Density-matrix conditions for an acyclic C₁₀H₁₂ dication in the Hubbard model

The neutral parent is C₁₀H₁₂, with the SMILES [CH2]C(=C)C=CC(=C)C([CH2])=C. Its 10 carbons, numbered in that order, have one π orbital each, and the nine bonds are 1–2–3, 4–5–6–7, 8–9, 2–4, 6–8 and 8–10. The Hamiltonian is H = −t Σ hᵢⱼ + U Σ nᵢ↑nᵢ↓, where hᵢⱼ = Σσ (c†ᵢσ cⱼσ + h.c.) hops along a bond. Here t = 1 and U = 4, so energies are in units of t.

We bound E₀, the lowest energy of this finite lattice model with eight π electrons and any spin, by minimizing ⟨H⟩ under conditions that every two-electron density matrix obeys. The dual solutions are verified in interval arithmetic.

Bounds are rounded outwards (lower ones down, upper ones up). Gaps, gains and their percentages come from the printed numbers.

The Hückel levels are ±2.107, ±1.772, ±1.086, ±0.493 and 0 (twice), so eight free electrons close a shell below a gap of 0.493. The best determinant found, with Sᶻ = 1, gives E₀ ≤ −5.680 and a Lanczos vector of spin 0 over 44,100 determinants gives E₀ ≤ −6.755, a correlation energy of 1.075.

Averaged over spin rotations and the four permutations of the atoms that preserve H, the one- and two-electron density matrices have 1331 distinct entries, which fix ⟨H⟩ and are tied by ⟨Σnᵢ⟩ = 8 and ⟨c†c(Σnᵢ − 8)⟩ = 0. Condition D asks for ⟨A†A⟩ ≥ 0 for every combination A of products cc, which gives blocks of 55 singlet and 45 triplet pairs. Alone, it lets all 28 electron pairs take the ground state of two electrons with the one-body terms divided by 7. That energy is at least −0.5567 for a singlet and −0.5541 for a triplet, so E₀ ≥ 28×(−0.5567) = −15.5876. This puts 5.79 electrons in one orbital.

Q does the same for c†c†, and G for c†c less a constant, with 100 charge and 100 spin operators. T1 and T2 ask for ⟨A†A + AA†⟩ ≥ 0 with A made of ccc or of c†cc, in which three-electron terms cancel; T2 has 1000 spin-½ and 450 spin-3/2 operators. Symmetry splits the blocks further.

conditions | largest block | seconds | E₀ ≥ | gap/correlation energy
DQ | 38 | 2.3 | −8.795 | 190%
DG | 66 | 4.8 | −7.448 | 64%
DQG | 66 | 5.7 | −7.327 | 53%
DQG + T1 | 184 | 22 | −7.120 | 34%
DQG + T2 terms within a bond | 66 | 5.9 | −7.326 | 53%
DQG + T2 terms on any two atoms | 182 | 9.8 | −7.164 | 38%
DQG + T1 + T2 | 560 | 240 | −6.913 | 15%

The optima found violate the missing conditions by these lowest eigenvalues, for A with a unit vector of coefficients over distinct products of spin orbitals.

optimum | Q (singlet, triplet) | G (charge, spin) | T1 (spin ½, 3/2) | T2 (spin ½, 3/2)
D | −2.9, −2.9 | −10, −17 | −3.0, −3.0 | −17, −17
DQ | imposed | −0.29, −0.43 | −0.10, −0.052 | −0.46, −0.46
DG | −0.072, ≥ 0 | imposed | −0.085, −0.026 | −0.11, −0.041
DQG | imposed | imposed | −0.044, −0.032 | −0.071, −0.056
DQG + T1 | imposed | imposed | imposed | −0.040, −0.042

A most violated T2 operator at the DQG optimum has 1%, 56% and 43% of its weight on one, two and three atoms. Of the 0.414 that T1 and T2 gain together, T1 alone brings 50% and T2 within bonds 0.2%. Taking one block out of DQG lowers its unrounded bound by 0.910 for D's singlets, 0.337 for G's spin block, 0.121 for Q's singlets, 0.058 for G's charge block and 0.022 for D's triplets, and by under 0.001 for Q's triplets. Some of the uncertified optimal moments compare with the symmetry-averaged trial state's as follows.

moment | DQ | DQG | all five | trial state
⟨n₁⟩ | 0.766 | 0.788 | 0.797 | 0.724
⟨n₂⟩ | 0.827 | 0.811 | 0.808 | 0.753
⟨n₄⟩ | 0.837 | 0.808 | 0.821 | 0.924
⟨n₅⟩ | 0.825 | 0.805 | 0.818 | 0.902
⟨n₆⟩ | 0.847 | 0.820 | 0.831 | 0.919
⟨n₁↑n₁↓⟩ | 0.003 | 0.014 | 0.021 | 0.014
⟨n₂↑n₂↓⟩ | 0.024 | 0.067 | 0.081 | 0.075
⟨n₄↑n₄↓⟩ | 0.018 | 0.037 | 0.056 | 0.088
⟨n₅↑n₅↓⟩ | 0.021 | 0.044 | 0.060 | 0.077
⟨n₆↑n₆↓⟩ | 0.029 | 0.063 | 0.080 | 0.102
⟨h₁₂⟩ | 1.107 | 1.014 | 0.987 | 1.003
⟨h₂₄⟩ | 0.789 | 0.833 | 0.866 | 0.806
⟨h₄₅⟩ | 1.210 | 1.054 | 1.105 | 1.264
⟨h₅₆⟩ | 0.932 | 0.935 | 0.909 | 0.724
⟨h₆₇⟩ | 1.253 | 1.070 | 1.075 | 1.231
⟨S₁·S₂⟩ | −0.490 | −0.239 | −0.208 | −0.156
⟨S₂·S₄⟩ | −0.250 | −0.141 | −0.139 | −0.112
⟨S₄·S₅⟩ | −0.573 | −0.250 | −0.274 | −0.421
⟨S₅·S₆⟩ | −0.344 | −0.182 | −0.163 | −0.130
natural occupation 3 | 1.897 | 1.693 | 1.661 | 1.681
natural occupation 4 | 1.213 | 1.042 | 1.101 | 1.558
natural occupation 5 | 0.388 | 0.537 | 0.585 | 0.308
natural occupation 6 | 0.306 | 0.466 | 0.443 | 0.283

As U varies, the first three rungs give these lower bounds.

U | best determinant | trial spin | E₀ ≤ | DQ | DG | DQG | last gap/correlation energy
−4 | −20.156 | 0 | −20.995 | −113.010 | −21.322 | −21.253 | 31%
1 | −9.187 | 0 | −9.373 | −9.794 | −9.410 | −9.396 | 12%
2 | −7.625 | 0 | −8.215 | −9.249 | −8.428 | −8.371 | 26%
4 | −5.680 | 0 | −6.755 | −8.795 | −7.448 | −7.327 | 53%
8 | −4.251 | 0 | −5.490 | −8.482 | −6.728 | −6.497 | 81%
16 | −3.878 | 1 | −4.717 | −8.292 | −6.337 | −5.999 | 153%